Two qubits with Heisenberg exchange, and two modes with transverse and longitudinal coupling

With Pauli matrices X, Y, Z and untruncated oscillators a and b, in units of a's quantum,
H = −0.5(X₁X₂ + Y₁Y₂ + Z₁Z₂) + a†a + 2b†b + 0.6(X₁ + X₂)(a + a†) + 0.5Z₂(b + b†).
Bound the ground energy E from below, by sums of squares and by constraints on the ground state's moments.

Bounds are rounded outwards (lower ones down, upper ones up). Gaps and percentages come from the printed numbers, unless stated otherwise.

H is real and commutes with X₁X₂(−1)^(b†b) and Z₁Z₂(−1)^(a†a). A Ritz state with up to 16 quanta gives E ≤ −1.98796840, which is S ≈ 1.49 below the uncoupled level at −0.500. Dropping the squares A†A with A = 0.6(X₁ + X₂) + a and 2A†A with A = 0.25Z₂ + b leaves −0.845 − 1.22X₁X₂ − 0.5(Y₁Y₂ + Z₁Z₂), so E ≥ −2.0650, a gap of 0.052 S.

Any other squares A†A may be dropped too, if what remains acts on the qubits alone. Letting A combine a, a†, b, b† and qubit operators of the same symmetry gives −2.0067, closing 76% of that gap. Further terms in A, the best pair first, with the runners-up in brackets:
iY₂a and iY₂a†: −1.9961, 89% closed (in their place, the pair with iY₂b would reach about −1.9961 and that with X₁Z₂a −1.9966).
X₁Z₂a and X₁Z₂a†: −1.9911, 96% closed (in their place, the pair with iY₁a would reach about −1.9923 and that with Z₁X₂a −1.9924).
Z₁Z₂b and Z₁Z₂b†: −1.9901, 97% closed (in their place, the pair with Y₁Y₂b would reach about −1.9903 and that with Z₁X₂a −1.9905).
X₁X₂b and X₁X₂b†: −1.9897, 98% closed (in their place, the pair with iY₁a would reach about −1.9900 and that with Z₁X₂a −1.9900).

Pruned and rounded, such a certificate is H = R + Σ Qᵢⱼvᵢ†vⱼ, with Q positive semidefinite and given by its lower triangle:
v = (X₁, a),
Q = [0.001; 0, 0.001].
v = (Z₂, iX₁Y₂, b, b†, iY₂a, iY₂a†),
Q = [0.76; 0, 0.713; 0.367, −0.025, 1.972; 0.133, −0.025, 0, 0.028; 0.58, 0.605, 0.001, 0.09, 0.994; 0.02, −0.005, 0.09, 0.001, 0, 0.005].
Expanding reproduces H's terms with oscillators, here up to adjoints:
X₁a: 0.605 − 0.005 = 0.6
X₂a: 0.58 + 0.02 = 0.6
Z₂b: 0.367 + 0.133 = 0.5
a†a: 0.001 + 0.994 + 0.005 = 1
b†b: 1.972 + 0.028 = 2
iX₁Y₂b: 0.025 − 0.025 = 0
iY₂ab: −0.09 + 0.09 = 0
iY₂b†a: 0.001 − 0.001 = 0
What remains is R = −1.507 − 0.5(X₁X₂ + Y₁Y₂ + Z₁Z₂), whose lowest eigenvalue gives E ≥ −2.007. This short version closes 75% of the first gap.

Allowing every A that is linear in the oscillators is the same as minimizing ⟨H⟩ over moments of degree 2 with all ⟨A†A⟩ ≥ 0, and gives −1.98874. An eigenstate also has ⟨[H, O]⟩ = 0, which that optimum violates. Of the most violated cases, these four gain most, with shares from unrounded bounds:
[H, X₂a] = −0.6 − 0.6X₁X₂ − X₂a + i(Y₁Z₂a − Z₁Y₂a) + i(Y₂ab + Y₂b†a) has the mean −0.0028. Imposed alone, it closes under 1% of what is left.
[H, Z₂b] = −0.5 − 2Z₂b + i(X₁Y₂b − Y₁X₂b) − 1.2i(Y₂ab + Y₂a†b) has the mean 0.0047. Imposed alone, it closes under 1% of what is left.
[H, Z₁b] = −0.5Z₁Z₂ − 2Z₁b − i(X₁Y₂b − Y₁X₂b) − 1.2i(Y₁ab + Y₁a†b) has the mean 0.0046. Imposed alone, it closes under 1% of what is left.
[H, iY₁X₂b] = −0.5Y₁Y₂ + Z₁b − Z₂b − 2iY₁X₂b − 1.2(Z₁X₂ab + Z₁X₂a†b) − Y₁Y₂b² − Y₁Y₂b†b has the mean −0.0046. Imposed alone, it closes under 1% of what is left.
A ground state has ⟨O†[H, O]⟩ ≥ 0 as well, since O cannot lower its energy. The cases that limit the fourth moments are
O = a²: ⟨1.2(X₁a†²a + X₂a†²a) + 2a†²a²⟩ ≤ 0.
O = ab: ⟨0.5Z₂a†b†a + 0.6(X₁a†b†b + X₂a†b†b) + 3a†b†ab⟩ ≤ 0.
O = b²: ⟨Z₂b†²b + 4b†²b²⟩ ≤ 0.

In the table O runs over the products whose commutator fits the degree, and ⟨Oᵢ†[H, Oⱼ]⟩ is a positive matrix.
constraints | moments | lower bound | gap/S | time
degree 2: squares | 35 | −1.98874 | 5.2e-4 | 20 ms
and [H, O] | 35 | −1.98861 | 4.3e-4 | 20 ms
and O†[H, O] | 35 | −1.98861 | 4.3e-4 | 40 ms
degree 4: squares alone | 151 | −1.98874 | 5.2e-4 | 0.1 s
and O†[H, O] for O = a², ab, b² | 151 | −1.98819 | 1.5e-4 | 0.1 s
and [H, O] | 151 | −1.988055 | 5.8e-5 | 0.1 s
and O†[H, O] | 151 | −1.98796918 | 5.2e-7 | 0.4 s
Squares of degree 4 alone gain nothing, as their quartic terms cannot cancel. The solver's residuals are bounded with the ground state's ‖aᵏψ‖ ≤ 1.2ᵏ and ‖bᵏψ‖ ≤ 0.25ᵏ, which follow from taking those powers for O. Maximizing ⟨H⟩ under the last row's constraints gives E ≤ −1.9866 with no trial state.

With ⟨H⟩ held below the Ritz bound, the sixth row encloses these moments of the equal mixture of ground states:
moment | first row's optimum (uncertified) | proved
⟨X₁X₂⟩ | 0.979 | [0.9791, 0.9798]
⟨Y₁Y₂⟩ | −0.096 | [−0.08, −0.05]
⟨Z₁Z₂⟩ | 0.108 | [0.06, 0.09]
⟨X₁a⟩ | −1.185 | [−1.1847, −1.1839]
⟨X₂a⟩ | −1.167 | [−1.1674, −1.1665]
⟨Z₂b⟩ | −0.099 | [−0.0985, −0.0977]
⟨a²⟩ | 1.411 | [1.4102, 1.4113]
⟨a†a⟩ | 1.407 | [1.404, 1.406]
⟨b†b⟩ | 0.011 | [0.0107, 0.0110]